Testing a bound from the variance for a quadratic-plus-quartic potential in three dimensions

(a) A particle in three dimensions has H = −∇² + V with V = r⁴/5 + r² (ħ²/2m = 1). E₀ is its lowest energy with angular momentum ℓ = 3. Writing ψ = r³Yf(r), with Y a spherical harmonic, makes f a radial function in 9 dimensions, with ∇²f = f″ + 8f′/r and weight r⁸. The state f = (1 − r²/2)φ with φ = e^(−3r²/4) has mean energy η and variance σ². Let C = η − σ²/6, which is Temple's formula with the gap above φ in the harmonic problem whose lowest state is φ. Prove or refute the claim E₀ ≥ C.
(b) As in (a), with V = 2r⁴ + r², f = (1 − r²)φ, φ = e^(−3r²/2) and C = η − σ²/12.

Bounds are rounded outwards (lower ones down, upper ones up), energy variances are rounded up, and in the proof C is rounded towards E₀. Percentages come from the rounded numbers as printed.

(a) For f = (1 − r²/2)φ with φ = e^(−3r²/4), (H − 17)f = (−r⁶/10 + 33r⁴/40 − 5r²/2 + 11/2)φ. Averaging over the normalized φ², ⟨rⁿ⁺²⟩/⟨rⁿ⟩ = (n + 9)/3, so ⟨r²⟩ = 3, ⟨r⁴⟩ = 11, ⟨r⁶⟩ = 143/3, ⟨r⁸⟩ = 715/3, ⟨r¹⁰⟩ = 12155/9 and ⟨r¹²⟩ = 230945/27. Then
  ‖f‖² = ⟨r⁴/4 − r² + 1⟩ = 11/4 − 3 + 1 = 3/4
  (f, (H − 17)f) = ⟨r⁸/20 − 41r⁶/80 + 83r⁴/40 − 21r²/4 + 11/2⟩ = 143/12 − 5863/240 + 913/40 − 63/4 + 11/2 = 1/16
  ‖(H − 17)f‖² = ⟨r¹²/100 − 33r¹⁰/200 + 1889r⁸/1600 − 209r⁶/40 + 613r⁴/40 − 55r²/2 + 121/4⟩ = 46189/540 − 26741/120 + 270127/960 − 29887/120 + 6743/40 − 165/2 + 121/4 = 97999/8640
so η = 17 + (1/16)/(3/4) = 205/12 and σ² = (97999/8640)/(3/4) − (1/12)² < 15.2. Exactly, σ² = 48977/3240, so C = 205/12 − (48977/3240)/6 > 14.563. Temple's inequality would need a proof that the rest of the spectrum in this sector lies above 205/12 + 6 = 277/12.

The state f = e^(−ar²/2) has ⟨rⁿ⁺²⟩/⟨rⁿ⟩ = (n + 9)/(2a), and kinetic energy 9a/2. So ⟨H⟩ = 9a/2 + 99/(20a²) + 9/(2a), which has a minimum near a = 1.55, and a = 3/2 gives E₀ ≤ 27/4 + 11/5 + 3 = 239/20 = 11.95. That is less than C, so the claim is false.

A valid lower bound. For real W(r), integrating ‖f′ + Wf‖² by parts gives H = A†A + U, with A = d/dr + W and U = V + div W − W², where div W = W′ + 8W/r (it is enough to treat f that vanish near r = 0). As A†A ≥ 0, E₀ ≥ inf U, and a number lies under U if the difference can be written with no negative term. With W = br² + ar, U = (1/5 − b²)r⁴ − 2abr³ + (1 − a²)r² + 10br + 9a, and inf U is largest near a = 1.31 and b = 0.119. For W = r²/8 + 21r/16,
  div W = 5r/4 + 189/16 and W² = r⁴/64 + 21r³/64 + 441r²/256
  U = 59r⁴/320 − 21r³/64 − 185r²/256 + 5r/4 + 189/16
  U − 117/10 = (r − 19/10)²(59r²/320 + 149r/400 + 109/4000) + 353r/40000 + 5651/400000 ≥ 0
so E₀ ≥ 117/10 = 11.7.

So 11.700 ≤ E₀ ≤ 11.950, a gap of 2.1% of the height above the bottom of the well. Numerically (uncertified) E₀ ≈ 11.9155. On the same scale the lower bound misses it by 1.8%, and the upper by 0.29%. C ≈ 14.5639 lies above the numerical E₀ by 22% of that scale. The next level in this sector is near 18.9, against η ≈ 17.1.

(b) For f = (1 − r²)φ with φ = e^(−3r²/2), (H − 29)f = (−2r⁶ + 10r⁴ − 18r² + 16)φ. Averaging over the normalized φ², ⟨rⁿ⁺²⟩/⟨rⁿ⟩ = (n + 9)/6, so ⟨r²⟩ = 3/2, ⟨r⁴⟩ = 11/4, ⟨r⁶⟩ = 143/24, ⟨r⁸⟩ = 715/48, ⟨r¹⁰⟩ = 12155/288 and ⟨r¹²⟩ = 230945/1728. Then
  ‖f‖² = ⟨r⁴ − 2r² + 1⟩ = 11/4 − 3 + 1 = 3/4
  (f, (H − 29)f) = ⟨2r⁸ − 12r⁶ + 28r⁴ − 34r² + 16⟩ = 715/24 − 143/2 + 77 − 51 + 16 = 7/24
  ‖(H − 29)f‖² = ⟨4r¹² − 40r¹⁰ + 172r⁸ − 424r⁶ + 644r⁴ − 576r² + 256⟩ = 230945/432 − 60775/36 + 30745/12 − 7579/3 + 1771 − 864 + 256 = 19505/432
so η = 29 + (7/24)/(3/4) = 529/18 and σ² = (19505/432)/(3/4) − (7/18)² = 4864/81. So C = 529/18 − (4864/81)/12 = 11851/486 > 24.38. Temple's inequality would need a proof that the rest of the spectrum in this sector lies above 529/18 + 12 = 745/18.

The state f = e^(−ar²/2) has ⟨rⁿ⁺²⟩/⟨rⁿ⟩ = (n + 9)/(2a), and kinetic energy 9a/2. So ⟨H⟩ = 9a/2 + 99/(2a²) + 9/(2a), which has a minimum near a = 2.92, and a = 3 gives E₀ ≤ 27/2 + 11/2 + 3/2 = 41/2 = 20.5. That is less than C, so the claim is false.

A valid lower bound. With W = br² + a, U = (2 − b²)r⁴ + (1 − 2ab)r² + 10br − a² + 8a/r, and inf U is largest near a = 1.34 and b = 1.40. For W = 7r²/5 + 7/5,
  div W = 14r + 56/(5r) and W² = 49r⁴/25 + 98r²/25 + 49/25
  U = r⁴/25 − 73r²/25 + 14r − 49/25 + 56/(5r)
  r(U − 20) = r⁵/25 − 73r³/25 + 14r² − 549r/25 + 56/5 = (r − 4)²[(1/25)r(r − 1)² + (2/5)(r − 13/10)² + 3/2000] + (81/400)(r − 4/3)² ≥ 0
so E₀ ≥ 20.

So 20.00 ≤ E₀ ≤ 20.50, a gap of 2.5% of the height above the bottom of the well. Numerically (uncertified) E₀ ≈ 20.394. On the same scale the lower bound misses it by 1.9%, and the upper by 0.52%. C ≈ 24.385 lies above the numerical E₀ by 20% of that scale. The next level in this sector is near 34.0, against η ≈ 29.4.